Charge transfer with four strictly correlated electrons on 9 sites of a triangular lattice

A finite lattice model has four electrons, at most one per site. Along two unit vectors at 60°, the sites are A (3,0), B (0,1), C (1,1), D (2,1), E (3,1), F (0,2), G (1,2), H (2,2), J (1,3):

       A
  B C D E
   F G H
      J

The Coulomb pair energy 120/r is rounded to w = 120, 69, 60, 45, 40 at squared distances r² = 1, 3, 4, 7, 9. For 0 ≤ x ≤ 0.8 the mean occupations are ρ = A 0.5, B x, C 0.3, D 0.2 + x, E 0.9 − x, F 0.3, G 0.4, H 0.8 − x, J 0.6. A plan is a mixture of configurations (lists of occupied sites) with these means, and V(x) is the least mean repulsion of any plan.

The pair energies are
   B   C   D   E   F   G   H   J
A 45  69 120 120  45  60  69  45
B    120  60  40 120  69  45  45
C        120  60 120 120  69  60
D            120  69 120 120  69
E                 45  69 120  60
F                    120  60  69
G                        120 120
H                            120

Lower bounds. For a potential u on the sites, let c be the least of repulsion minus summed u over the 126 configurations. Averaging over a plan gives V(x) ≥ c + Σ u_i ρ_i(x), a line of slope u_B + u_D − u_E − u_H. Each u below is optimal at the stated x, and a configuration that attains c is in brackets.
1. At x = 0, u = (95, 0, 92, 152, 152, 68, 167, 185, 101) has c = 432 − 473 = −41 (ACHJ) and Σuρ = 538.1 − 185x, so V ≥ 497.1 − 185x.
2. At x = 0.8, u = (0, 15, 90, 99, 4, 48, 99, 33, 9) has c = 474 − 213 = 261 (ABDG) and Σuρ = 136.2 + 77x, so V ≥ 397.2 + 77x.
3. Lines 1 and 2 cross at x ≈ 0.38, where u = (117, 0, 99, 192, 132, 42, 159, 150, 84) has c = 408 − 426 = −18 (ABGH) and Σuρ = 492 − 90x, so V ≥ 474 − 90x.
4. Lines 1 and 3 cross at x ≈ 0.24, where u = (95, 0, 95, 170, 150, 38, 155, 168, 84) has c = 408 − 418 = −10 (ABGH) and Σuρ = 503.2 − 148x, so V ≥ 493.2 − 148x.
5. Lines 2 and 3 cross at x ≈ 0.46, where u = (5, 0, 95, 113, 20, 38, 109, 58, 25) has c = 408 − 172 = 236 (ABGH) and Σuρ = 188 + 35x, so V ≥ 424 + 35x.
6. Lines 1 and 4 cross at x ≈ 0.11, where u = (95, 0, 95, 170, 152, 38, 155, 170, 86) has c = 414 − 428 = −14 (ACEJ) and Σuρ = 507.8 − 152x, so V ≥ 493.8 − 152x.
7. Lines 3 and 4 cross at x ≈ 0.33, where u = (117, 0, 99, 192, 150, 42, 159, 168, 84) has c = 408 − 444 = −36 (ABGH) and Σuρ = 522.6 − 126x, so V ≥ 486.6 − 126x.
8. Lines 2 and 5 cross at x ≈ 0.64, where u = (9, 0, 99, 117, 15, 33, 108, 53, 20) has c = 384 − 146 = 238 (ABDJ) and Σuρ = 178.6 + 49x, so V ≥ 416.6 + 49x.
9. Lines 5 and 8 cross at x ≈ 0.53, where u = (5, 0, 95, 109, 15, 33, 104, 49, 20) has c = 384 − 134 = 250 (ABDJ) and Σuρ = 169 + 45x, so V ≥ 419 + 45x.
10. Lines 2 and 8 cross at x ≈ 0.69, where u = (9, 0, 99, 117, 13, 33, 108, 51, 18) has c = 474 − 234 = 240 (ABDG) and Σuρ = 174 + 53x, so V ≥ 414 + 53x.

Upper bounds. At both ends, and wherever the highest line changes, a plan attains it:
x = 0: 0.4 AEGH + 0.3 CEHJ + 0.2 DEFJ + 0.1 AFHJ costs 0.4·558 + 0.3·489 + 0.2·432 + 0.1·408 = 497.1.
Lines 1 and 6, x = 3.3/33 = 0.1: 0.3 AEGH + 0.3 DEFJ + 0.2 ACHJ + 0.1 BEGH + 0.1 CEHJ costs 0.3·558 + 0.3·432 + 0.2·432 + 0.1·463 + 0.1·489 = 478.6.
Lines 6 and 4, x = 0.6/4 = 0.15: 0.3 DEFJ + 0.25 ACHJ + 0.25 AEGH + 0.1 BEGH + 0.05 BDEJ + 0.05 CEGH costs 0.3·432 + 0.25·432 + 0.25·558 + 0.1·463 + 0.05·394 + 0.05·558 = 471.
Lines 4 and 7, x = 6.6/22 = 0.3: 0.3 ABGH + 0.3 DEFJ + 0.2 CDEJ + 0.1 ACHJ + 0.1 AEGH costs 0.3·408 + 0.3·432 + 0.2·489 + 0.1·432 + 0.1·558 = 448.8.
Lines 7 and 3, x = 12.6/36 = 0.35: 0.35 ABGH + 0.25 CDEJ + 0.25 DEFJ + 0.05 ACHJ + 0.05 ADFH + 0.05 AEGJ costs 0.35·408 + 0.25·489 + 0.25·432 + 0.05·432 + 0.05·483 + 0.05·474 = 442.5.
Lines 3 and 5, x = 50/125 = 0.4: 0.4 ABGH + 0.3 CDEJ + 0.2 DEFJ + 0.1 ADFJ costs 0.4·408 + 0.3·489 + 0.2·432 + 0.1·417 = 438.
Lines 5 and 9, x = 5/10 = 0.5: 0.2 ABGH + 0.2 ADFJ + 0.2 CDEJ + 0.1 ACFH + 0.1 BDEG + 0.1 BDEJ + 0.1 BDGJ costs 0.2·408 + 0.2·417 + 0.2·489 + 0.1·432 + 0.1·478 + 0.1·394 + 0.1·483 = 441.5.
Lines 9 and 8, x = 2.4/4 = 0.6: 0.2 ABDJ + 0.2 ACFH + 0.2 BDEG + 0.2 BDGJ + 0.1 ADFJ + 0.1 CDEJ costs 0.2·384 + 0.2·432 + 0.2·478 + 0.2·483 + 0.1·417 + 0.1·489 = 446.
Lines 8 and 10, x = 2.6/4 = 0.65: 0.25 BDEG + 0.15 ABDJ + 0.15 ACFH + 0.15 ADFJ + 0.15 BDGJ + 0.1 BCDJ + 0.05 ACDJ costs 0.25·478 + 0.15·384 + 0.15·432 + 0.15·417 + 0.15·483 + 0.1·474 + 0.05·483 = 448.45.
Lines 10 and 2, x = 16.8/24 = 0.7: 0.2 ADFJ + 0.2 BCDJ + 0.2 BDEG + 0.1 ABDG + 0.1 ABDJ + 0.1 ACFH + 0.1 BDGJ costs 0.2·417 + 0.2·474 + 0.2·478 + 0.1·474 + 0.1·384 + 0.1·432 + 0.1·483 = 451.1.
x = 0.8: 0.3 ABDG + 0.3 BCDJ + 0.2 ADFJ + 0.1 BDEG + 0.1 BDFJ costs 0.3·474 + 0.3·474 + 0.2·417 + 0.1·478 + 0.1·432 = 458.8.
Mixing neighbouring plans attains it in between, so V is exact throughout. Its greatest sag below its end-to-end chord is 39.95, and relative to that the largest gap was 33% with 2 lines, 19% with 3 or 4, 3.8% with 5 to 7, 0.72% with 8 and 0.43% with 9.

At a kink two potentials are optimal, so their difference stops a combination of counts n from fluctuating:
x | slope | in every optimal plan
0.1 | −185 → −152 | 6n(D) + n(C) − 4n(G) − 5n(HJ) − 10n(F) = −9, and also n(CDG) = 1
0.15 | −152 → −148 | n(EHJ) = 2
0.3 | −148 → −126 | 11n(AD) + 2n(CFG) = 13
0.35 | −126 → −90 | n(EH) = 1
0.4 | −90 → 35 | 112n(B) + 108n(CF) + 62n(G) + 53n(J) + 33n(D) + 20n(H) = 194, and also n(AE) = 1
0.5 | 35 → 45 | 5n(ABC) + n(D) − 4n(H) = 6, and also n(ABCD) = 2
0.6 | 45 → 49 | 2n(D) + n(ACGH) = 3
0.65 | 49 → 53 | n(EHJ) = 1
0.7 | 53 → 77 | 8n(BF) − 3n(DH) = 5
For any bias b between −90 and 35, V(x) − bx is least at x = 0.4.